Casimir bounds for V₁₀ as a 10-site fragment of the simple cubic lattice

Sites 1, 2, 6, 7 are V⁴⁺ (s = 1/2); sites 3, 4, 5, 8, 9, 10 are V³⁺ (s = 1). H = Σ J Sᵢ·Sⱼ over 13 bonds (model values, cm⁻¹):
J = 100 on 1–6, 2–7
J = 40 on 1–3, 2–3, 6–8, 7–8
J = 30 on 3–4, 3–5, 3–8, 4–9, 5–10, 8–9, 8–10
Bound E₀, the lowest of its 11,664 energies, by splitting H into solvable pieces.

Bounds are rounded outwards (lower ones down, upper ones up). Gaps, the slack and its shares come from the printed numbers.

If H is a sum of pieces, E₀ is at least the sum of their lowest eigenvalues. S(A) sums the spins on the sites A, so S(A)² = Σ s(s+1) + 2Σ Sᵢ·Sⱼ. Two such spins of sizes a and b, coupled to c (written a ⊗ b → c), have S(A)·S(B) = [c(c+1) − a(a+1) − b(b+1)]/2. Images are under the 8 symmetries generated by (4 5)(9 10), (1 2)(6 7) and (1 6)(2 7)(3 8)(4 9)(5 10).

Minimizing each bond, E₀ ≥ −4×40×(1/2)×(1 + 1) − 2×100×(1/2)×(1/2 + 1) − 7×30×1×(1 + 1) = −730. That would need S₃·S(1,2,4,5,8) = −2×1 − 3×2 = −8, below its minimum −5.

A star is a site with some of its neighbours. A linear program shares the couplings among stars:
  15 S₃·S(1,2,4,5,8) ≥ −15×1×(4 + 1) = −75; likewise S₈·S(3,6,7,9,10)
  25 S₁·S(3,6) ≥ −25×(1/2)×(3/2 + 1) = −31.25; likewise S₂·S(3,7), S₆·S(1,8) and S₇·S(2,8)
  15 S₄·S(3,9) ≥ −15×1×(2 + 1) = −45; likewise S₅·S(3,10), S₉·S(4,8) and S₁₀·S(5,8)
  50 S₁·S₆ ≥ −50×(1/2)×(1/2 + 1) = −37.5; likewise S₂·S₇
Pairs in several pieces get their full J: 25 + 15 = 40 on 1–3; 50 + 2×25 = 100 on 1–6; 2×15 = 30 on 3–4, 3–8, 4–9 (and pairs equivalent by symmetry). So E₀ ≥ −2×75 − 4×31.25 − 4×45 − 2×37.5 = −530. Bicliques such as S(1,8)·S(3,6) gain nothing.

Any state's mean energy bounds E₀ from above. A collinear state with 3, 6, 7, 9, 10 down satisfies every bond and gives −7×30 − 2×25 − 4×20 = −340. In a coupled state Sᵢ acts as gᵢS(A) (projection theorem), with g = 1 at first. Joining A to B adds the energy K times the product S(A)·S(B), where K = Σ J gᵢgⱼ over the bonds between them:
  Align S(3,7) to 3/2: g = 1/3 for s = 1/2 and 2/3 for s = 1.
  Align S(4,5,8) to 3: g = 1/3.
  Align S(9,10) to 2: g = 1/2.
  S₂ with S(3,7), 1/2 ⊗ 3/2 → 1: product (2 − 0.75 − 3.75)/2 = −1.25, K = 40×(2/3) + 100×(1/3) = 60, energy −75; g scales by (0.75 − 1.25)/2 = −1/4 and 5/4.
  S₁ with S₆, 1/2 ⊗ 1/2 → 0: product (0 − 0.75 − 0.75)/2 = −0.75, K = 100, energy −75.
  S(2,3,7) with S(9,10), 1 ⊗ 2 → 3: product (12 − 2 − 6)/2 = 2, K = 0, energy 0; g scales by (2 + 2)/12 = 1/3 and 2/3.
  S(2,3,7,9,10) with S(4,5,8), 3 ⊗ 3 → 0: product (0 − 12 − 12)/2 = −12, K = 3×30×(5/18)×(1/3) + 40×(5/36)×(1/3) + 4×30×(1/3)×(1/3) = 635/27, energy −2540/9.
So E₀ ≤ −2×75 − 2540/9 = −3890/9, with S = 0.

method | certified E₀ | relative gap to −480.49
13 bonds | ≥ −730.00 | 52%
+ 60 stars | ≥ −530.00 | 10%
+ 4 bicliques | ≥ −530.00 | 10%
+ mixtures of S(A)², S(B)², S(A)·S(B) (0.3 s) | ≥ −530.00 | 10%
SDP, ⟨O†O⟩ ≥ 0 for O linear in the spins (13 moments, <0.1 s) | ≥ −765.96 | 59%
SDP, O quadratic (175 moments, 0.2 s) | ≥ −481.80 | 0.27%
collinear | ≤ −340.00 | 29%
coupled | ≤ −432.22 | 10%
diagonalization (blocks ≤ 530, 0.3 s) | −480.50 to −480.49 | 0

Uncertified ⟨Sᵢ·Sⱼ⟩, averaged over images, in the ground state (coupled state in brackets): −0.475 (−0.347) on 1–3, −0.621 (−0.583) on 1–6, −1.231 (−1.222) on 3–4, −1.201 (−1.111) on 3–8, −1.610 (−1.333) on 4–9. The last split's slack, −480.49 + 530 = 49.51, divides among its pieces by how far their means in that state (from unrounded correlations) exceed their minima:
piece | mean | minimum | share with images
25 S₁·S(3,6) | −27.4 | −31.25 | 31%
50 S₁·S₆ | −31.0 | −37.5 | 26%
15 S₃·S(1,2,4,5,8) | −69.2 | −75 | 23%
15 S₄·S(3,9) | −42.6 | −45 | 19%
Rounding makes the shares total 99%.

Diagonalization finds S = 0 for the ground state. It puts other total spins, led by 1, above −458.81, so at least 21.68 cm⁻¹ higher.